Bounds from concavity in the Kondo–Hubbard model on a two-dimensional net with four-rings, 8-rings and three sites per cell at n = 1

Spin-½ electrons move on an infinite two-dimensional lattice with sites A, B and C in each cell. Each site i also has a localized spin ½, labelled i′. Each cell's bonds, with the far end's cell offset in brackets, are of three types:
  α: A–B
  β: B–C, B–C(1,1)
  γ: A–B(0,1), B–A(0,1)
Coordination numbers are 3 for A, 5 for B, and 2 for C.

  H = −Σ_bonds t T_ij + Σ_sites [(U/2) q_i² + J_K S_i·S_i′],

with T_ij = Σ_σ (c†_iσ c_jσ + h.c.), q_i = n_i − 1 and S_i the spin at i. Here t = 1, U = 1 and J_K = −2. There is n = 1 electron per site, and e is the ground-state energy per site. What do energy bounds at other values of U prove about w = ⟨∂H/∂U⟩ per site, in any ground state at U = 1?

Bounds on e and w are rounded outwards (lower ones down, upper ones up), and a tiny safety margin can shift even round values. Gaps come from the printed numbers.

Here w = (1/6)⟨q_i² on A⟩ + (1/6)⟨q_i² on B⟩ + (1/6)⟨q_i² on C⟩, averaged over equivalent terms. The ground state at U = 1 is a trial state at any other U, so e(U) ≤ e(1) + (U − 1)w. A lower bound at a larger U therefore limits w from below, and one at a smaller U from above.

Lower bounds come from Anderson's argument. In a symmetry-averaged state equivalent terms have equal means, so one cell of H has the same mean as any cluster operator h with the same total coefficient for each type of term. That mean is at least the lowest level of h over all particle numbers, or the sum of these if several clusters share h. The coefficients are optimized on the sites A00 B00 B01 (I) and B00 B11 C11 (II), and then on A00 B00 C00 A01 B01, there with T_ij and S_i·S_j allowed on further pairs, in 10 s a point. Sites are named by position, so B10 is site B of cell (1,0). Upper bounds are from mean-field states or strips in matrix-product states of bond dimension up to 64. The gap between the two is given relative to the energy that the upper bound gains over uncorrelated sites, filled at random so as to minimize just the on-site terms.

At U = 1, with sites numbered from 1 as listed, the coefficients on three sites round to
  h on I = −T_12 − 2 T_13 − 2 S_1·S_1′ − 0.12 S_2·S_2′ − 1.88 S_3·S_3′ + 0.5 q_1² − 0.17 q_2² + 0.67 q_3².
  h on II = −2(T_13 + T_23)/2 − 2 S_3·S_3′ + 0.5 q_3².
With 0, 1, 2, … electrons the lowest levels are about 1.00, −2.22, −4.314, −4.316, −4.314, −2.22, 1.00 on I; 0.50, −1.50, −2.701, −2.701, −2.701, −1.50, 0.50 on II. The proved minima give e ≥ [−4.3160 − 2.7015]/3 ≥ −2.340. A separate certificate, not shown, has less rounded coefficients, and its own minima over all particle numbers give −2.339.

At U = 2, the coefficients on three sites round to
  h on I = −T_12 − 2 T_13 − 2 S_1·S_1′ − 0.18 S_2·S_2′ − 1.82 S_3·S_3′ + q_1² − 0.22 q_2² + 1.22 q_3².
  h on II = −2(T_13 + T_23)/2 − 2 S_3·S_3′ + q_3².
The levels are about 2.00, −1.72, −3.958, −3.956, −3.958, −1.72, 2.00 on I; 1.00, −1.35, −2.500, −2.500, −2.500, −1.35, 1.00 on II. The proved minima give e ≥ [−3.9583 − 2.5001]/3 ≥ −2.153.

The table's other lower bounds, including all those on 5 sites, come from separate certificates that are not shown. Unless stated otherwise, what follows uses the better lower bound in each row.
U | lower bound, 3 sites | lower bound, 5 sites | upper bound | uncorrelated sites | gap
0 | −2.560 | −2.188 | – | – | –
0.25 | −2.496 | −2.139 | – | – | –
0.5 | −2.442 | −2.092 | −1.515 | −0.500 | 57%
0.75 | −2.390 | −2.046 | – | – | –
1 | −2.339 | −2.002 | −1.434 | −0.500 | 61%
1.5 | −2.243 | −1.919 | – | – | –
2 | −2.153 | −1.841 | −1.290 | −0.500 | 70%
3 | −1.989 | −1.700 | – | – | –
4 | −1.844 | −1.578 | – | – | –

The chords from U = 1 are:
  to 0: w ≤ (−1.434 + 2.188) ≤ 0.754
  to 0.25: w ≤ (−1.434 + 2.139)/0.75 ≤ 0.940
  to 0.5: w ≤ (−1.434 + 2.092)/0.5 ≤ 1.316
  to 0.75: w ≤ (−1.434 + 2.046)/0.25 ≤ 2.448
  to 1.5: w ≥ (−1.919 + 1.434)/0.5 ≥ −0.970
  to 2: w ≥ (−1.841 + 1.434) ≥ −0.407
  to 3: w ≥ (−1.700 + 1.434)/2 ≥ −0.133
  to 4: w ≥ (−1.578 + 1.434)/3 ≥ −0.048
So −0.048 ≤ w ≤ 0.754, from U = 4 and 0. The trial state has 0.156 (uncertified). With three sites the range is −0.137 to 1.126. The short chord to 1.5 is not the best, and over so small a step the gap 0.568 amounts to 1.1 in w. The lower limit adds nothing to the obvious w ≥ 0.

At U = 0.5 the best chords go to 4 and 0: w ≥ (−1.578 + 1.515)/3.5 ≥ −0.018 and w ≤ (−1.515 + 2.188)/0.5 ≤ 1.346, against 0.167 in the trial state.
At U = 2 the best chords go to 4 and 0: w ≥ (−1.578 + 1.290)/2 ≥ −0.144 and w ≤ (−1.290 + 2.188)/2 ≤ 0.449, against 0.132 in the trial state.
These two ranges overlap, so they do not prove that w changes at all. Concavity also fills in the table: e(1.25) is at least the average of −2.002 and −1.919, so at least −1.961, and at most −1.434 + 0.25 × (0.754) ≤ −1.245.